Lattice gas on the triangles-in-kagome lattice, with V₁, V₁′, V₂′, V₃ and ε_B

The infinite triangles-in-kagome lattice has sites (2,0), (0,2), (2,2) of type A and (−1,−1), (2,−1), (1,1), (2,1), (−1,2), (1,2) of type B, repeated with periods (4,0) and (0,4), with metric R² = x² + xy + y². Each site has an occupation n = 0 or 1, and H = Σ V nᵢnⱼ, counting each pair once, with couplings labelled by symmetry class. A particle also costs ε_B on type B.

class | R² | example | pairs per site
1 | 1 | (2,0) to (1,1), A–B | 4/3
1′ | 1 | (1,1) to (2,1), B–B | 2/3
2′ | 3 | (2,−1) to (1,1), B–B | 2/3
3 | 4 | (2,0) to (0,2), A–A | 2/3

Bound the least energy per site E₀ at each density θ from 0 to 1, for (V₁, V₁′, V₂′, V₃, ε_B) = (6, 1, 2, 2, 5), (20, 19, 6, 5, 12) and (12, 10, 2, 3, 2).

With spatial averages θ = ⟨n⟩ and P = ⟨nᵢnⱼ⟩, the energy per site is E = (4/3)V₁P₁ + (2/3)V₁′P₁′ + (2/3)V₂′P₂′ + (2/3)V₃P₃ + (2/3)ε_B θ_B. An inequality that holds in every state of a small cluster can be averaged over all the cluster's symmetry images. That makes it a linear constraint on these moments in any configuration, periodic or not. Below, a, b, c, … are the values on a cluster's sites, in order, and brackets give the classes of their pairs. Coexisting domains of two structures attain the chord between their points (θ, E). Kanamori's method proves a chord to be E₀ by writing E minus the chord as a sum of nonnegative terms. Overall θ = (θ_A + 2θ_B)/3.

For (6, 1, 2, 2, 5), E = (10/3)θ_B + 8P₁ + (2/3)P₁′ + (4/3)P₂′ + (4/3)P₃. A search of periodic cells suggests these structures, with moments (θ_A, θ_B, P₁, P₁′, P₂′, P₃):
I: the empty lattice; (0, 0, 0, 0, 0, 0); θ = 0, E = 0
II: particles only where y ≡ 0 mod 4 (9-site cell); (1/3, 0, 0, 0, 0, 0); θ = 1/9, E = 0
III: particles only where x + 2y ≡ 2 mod 4 (9-site cell); (2/3, 0, 0, 0, 0, 1/3); θ = 2/9, E = 4/9
IV: particles only where x + 2y ≡ 0 mod 4 (9-site cell); (1/3, 1/3, 0, 0, 0, 0); θ = 1/3, E = 10/9
V: vacancies on type A and particles on type B; (0, 1, 0, 1, 1, 0); θ = 2/3, E = 16/3
VI: vacancies only where x + 2y ≡ 2 mod 4 (9-site cell); (1/3, 1, 1/3, 1, 1, 0); θ = 7/9, E = 8
VII: vacancies only where x + y ≡ 0 mod 4 (9-site cell); (2/3, 1, 2/3, 1, 1, 1/3); θ = 8/9, E = 100/9
VIII: the full lattice; (1, 1, 1, 1, 1, 1); θ = 1, E = 44/3

Chord I–II is exact, as E = (10/3)θ_B + 8P₁ + (2/3)P₁′ + (4/3)P₂′ + (4/3)P₃ ≥ 0.
On the equilateral triangle a (2,0), b (0,2), c (2,2) [types AAA; all pairs in class 3], the integer N = a+b+c has ⟨N⟩ = 3θ_A and ⟨N²⟩ = 3θ_A + 6P₃, so (N−1)(N−2) ≥ 0 gives L₁ = 1 − 3θ_A + 3P₃ ≥ 0.
Chord II–III is exact, as E − (4θ − 4/9) = (4/9)L₁ + (2/3)θ_B + 8P₁ + (2/3)P₁′ + (4/3)P₂′ ≥ 0.
On the straight row a (2,0), b (1,1), c (0,2) [types ABA; ab, bc in class 1; ac in 3], (a+b+c−1)(a+b+c−2) ≥ 0 gives L₂ = 1 − 2θ_A − θ_B + 2P₁ + P₃ ≥ 0.
Chord III–IV is exact, as E − (6θ − 8/9) = (2/9)L₁ + (2/3)L₂ + (20/3)P₁ + (2/3)P₁′ + (4/3)P₂′ ≥ 0.
On (2,−1), (2,0), (1,1) [types BAB; ab, bc in 1; ac in 2′], (a+b+c−1)(a+b+c−2) ≥ 0 gives L₃ = 1 − θ_A − 2θ_B + 2P₁ + P₂′ ≥ 0.
On (2,0), (1,1), (2,1) [types ABB; ab, ac in 1; bc in 1′], (a+b+c−1)(a+b+c−2) ≥ 0 gives L₄ = 1 − θ_A − 2θ_B + 2P₁ + P₁′ ≥ 0.
Chord IV–V is exact, as E − ((38/3)θ − 28/9) = (10/9)L₂ + (4/3)L₃ + (2/3)L₄ + (16/9)P₁ + (2/9)P₃ ≥ 0.
On (2,0), (1,1) [types AB; in class 1], L₅ = ⟨(1−a)(1−b)⟩ = 1 − θ_A − θ_B + P₁ ≥ 0.
On (2,−1), (1,1) [types BB; in class 2′], L₆ = ⟨(1−a)(1−b)⟩ = 1 − 2θ_B + P₂′ ≥ 0.
On (1,1), (2,1) [types BB; in class 1′], L₇ = ⟨(1−a)(1−b)⟩ = 1 − 2θ_B + P₁′ ≥ 0.
Chord V–VI is exact, as E − (24θ − 32/3) = 8L₅ + (4/3)L₆ + (2/3)L₇ + (2/3)(1 − θ_B) + (4/3)P₃ ≥ 0.
Chord VI–VII is exact, as E − (28θ − 124/9) = (4/9)L₁ + 8L₅ + (4/3)L₆ + (2/3)L₇ + (10/3)(1 − θ_B) ≥ 0.
On (2,0), (0,2) [types AA; in class 3], L₈ = ⟨(1−a)(1−b)⟩ = 1 − 2θ_A + P₃ ≥ 0.
Chord VII–VIII is exact, as E − (32θ − 52/3) = 8L₅ + (4/3)L₆ + (2/3)L₇ + (4/3)L₈ + 6(1 − θ_B) ≥ 0.

So at chemical potential μ the ground state has θ = 1/9 for 0 < μ < 4, θ = 2/9 for 4 < μ < 6, θ = 1/3 for 6 < μ < 38/3, θ = 2/3 for 38/3 < μ < 24, θ = 7/9 for 24 < μ < 28 and θ = 8/9 for 28 < μ < 32. A linear program at fixed θ also bounds E₀, starting from the range that the one-site moments leave each term alone (Fréchet's inequalities). The table gives its bound at the θ of II, III, IV, V, VI and VII as larger clusters are admitted, and the worst gap there, relative to the 52/27 by which V beats a random arrangement with the same θ, which has E = 196/27.

θ | 1/9 | 2/9 | 1/3 | 2/3 | 7/9 | 8/9 | gap
each term alone (Fréchet) | 0 | 5/18 | 5/6 | 16/3 | 8 | 100/9 | 14%
plus L on ≤ 3 sites | 0 | 4/9 | 10/9 | 16/3 | 8 | 100/9 | 0

For (20, 19, 6, 5, 12), E = 8θ_B + (80/3)P₁ + (38/3)P₁′ + 4P₂′ + (10/3)P₃. The candidates are:
I: θ = 0, E = 0
II: θ = 1/9, E = 0
III: θ = 2/9, E = 10/9
IV: θ = 1/3, E = 8/3
IX: particles only at (2,0), (1,2), (2,2), (3,2), with periods (4,0), (0,4) (9-site cell); (2/3, 1/3, 1/6, 0, 0, 1/3); θ = 4/9, E = 74/9
X: vacancies only where 2x + y ≡ 0 mod 4 (9-site cell); (2/3, 2/3, 1/3, 1/3, 1/3, 1/3); θ = 2/3, E = 188/9
XI: vacancies only at (1,2), (3,2), with periods (4,0), (0,4) (9-site cell); (1, 2/3, 2/3, 1/3, 1/3, 1); θ = 7/9, E = 32
VIII: θ = 1, E = 164/3

Chord I–II is exact, as E = 8θ_B + (80/3)P₁ + (38/3)P₁′ + 4P₂′ + (10/3)P₃ ≥ 0.
Chord II–III is exact, as E − (10θ − 10/9) = (10/9)L₁ + (4/3)θ_B + (80/3)P₁ + (38/3)P₁′ + 4P₂′ ≥ 0.
Chord III–IV is exact, as E − (14θ − 2) = (2/3)L₁ + (4/3)L₂ + 24P₁ + (38/3)P₁′ + 4P₂′ ≥ 0.
Chord IV–IX is exact, as E − (50θ − 14) = (2/3)L₁ + (4/3)L₂ + 4L₃ + 8L₄ + (14/3)P₁′ ≥ 0.
On (1,1), (2,1), (1,2) [types BBB; all pairs in class 1′], (a+b+c−1)(a+b+c−2) ≥ 0 gives L₉ = 1 − 3θ_B + 3P₁′ ≥ 0.
Chord IX–X is exact, as E − (57θ − 154/9) = (1/3)L₁ + 4L₃ + (28/3)L₄ + (7/3)L₈ + (10/9)L₉ ≥ 0.
Chord X–XI is exact, as E − (100θ − 412/9) = (80/3)L₅ + 4L₆ + (34/3)L₇ + (10/3)L₈ + (4/9)L₉ ≥ 0.
Chord XI–VIII is exact, as E − (102θ − 142/3) = (80/3)L₅ + 4L₆ + (38/3)L₇ + (10/3)L₈ + (2/3)(1 − θ_A) ≥ 0.
So θ = 1/9 for 0 < μ < 10, θ = 2/9 for 10 < μ < 14, θ = 1/3 for 14 < μ < 50, θ = 4/9 for 50 < μ < 57, θ = 2/3 for 57 < μ < 100 and θ = 7/9 for 100 < μ < 102. At θ = 1/3 the linear program's bound, with Fréchet's inequalities always kept, drops from 8/3 to 22/9 without L₂. No other single L matters there.

For (12, 10, 2, 3, 2), E = (4/3)θ_B + 16P₁ + (20/3)P₁′ + (4/3)P₂′ + 2P₃. The candidates are:
I: θ = 0, E = 0
II: θ = 1/9, E = 0
IV: θ = 1/3, E = 4/9
XII: vacancies only at (2,1), (0,2), (2,2), (2,3), with periods (4,0), (0,4) (9-site cell); (1/3, 2/3, 1/6, 1/3, 1/3, 0); θ = 5/9, E = 56/9
V: θ = 2/3, E = 28/3
VI: θ = 7/9, E = 44/3
VII: θ = 8/9, E = 62/3
VIII: θ = 1, E = 82/3

Chord I–II is exact, as E = (4/3)θ_B + 16P₁ + (20/3)P₁′ + (4/3)P₂′ + 2P₃ ≥ 0.
Chord II–IV is exact, as E − (2θ − 2/9) = (2/9)L₁ + 16P₁ + (20/3)P₁′ + (4/3)P₂′ + (4/3)P₃ ≥ 0.
Chord IV–XII is exact, as E − (26θ − 74/9) = (2/9)L₁ + (4/3)L₃ + (20/3)L₄ + (4/3)P₃ ≥ 0.
Chord XII–V is exact, as E − (28θ − 28/3) = (4/3)L₂ + (4/3)L₃ + (16/3)L₄ + (4/3)L₇ + (2/3)P₃ ≥ 0.
Chord V–VI is exact, as E − (48θ − 68/3) = (4/3)L₂ + (40/3)L₅ + (4/3)L₆ + (20/3)L₇ + (2/3)P₃ ≥ 0.
Chord VI–VII is exact, as E − (54θ − 82/3) = (2/3)L₁ + 16L₅ + (4/3)L₆ + (20/3)L₇ + (8/3)(1 − θ_B) ≥ 0.
Chord VII–VIII is exact, as E − (60θ − 98/3) = 16L₅ + (4/3)L₆ + (20/3)L₇ + 2L₈ + (20/3)(1 − θ_B) ≥ 0.
So θ = 1/9 for 0 < μ < 2, θ = 1/3 for 2 < μ < 26, θ = 5/9 for 26 < μ < 28, θ = 2/3 for 28 < μ < 48, θ = 7/9 for 48 < μ < 54 and θ = 8/9 for 54 < μ < 60. At θ = 2/3 the linear program's bound drops from 28/3 to 82/9 without L₂. No other single L matters there.

The searches whose results were kept took 0.5 s.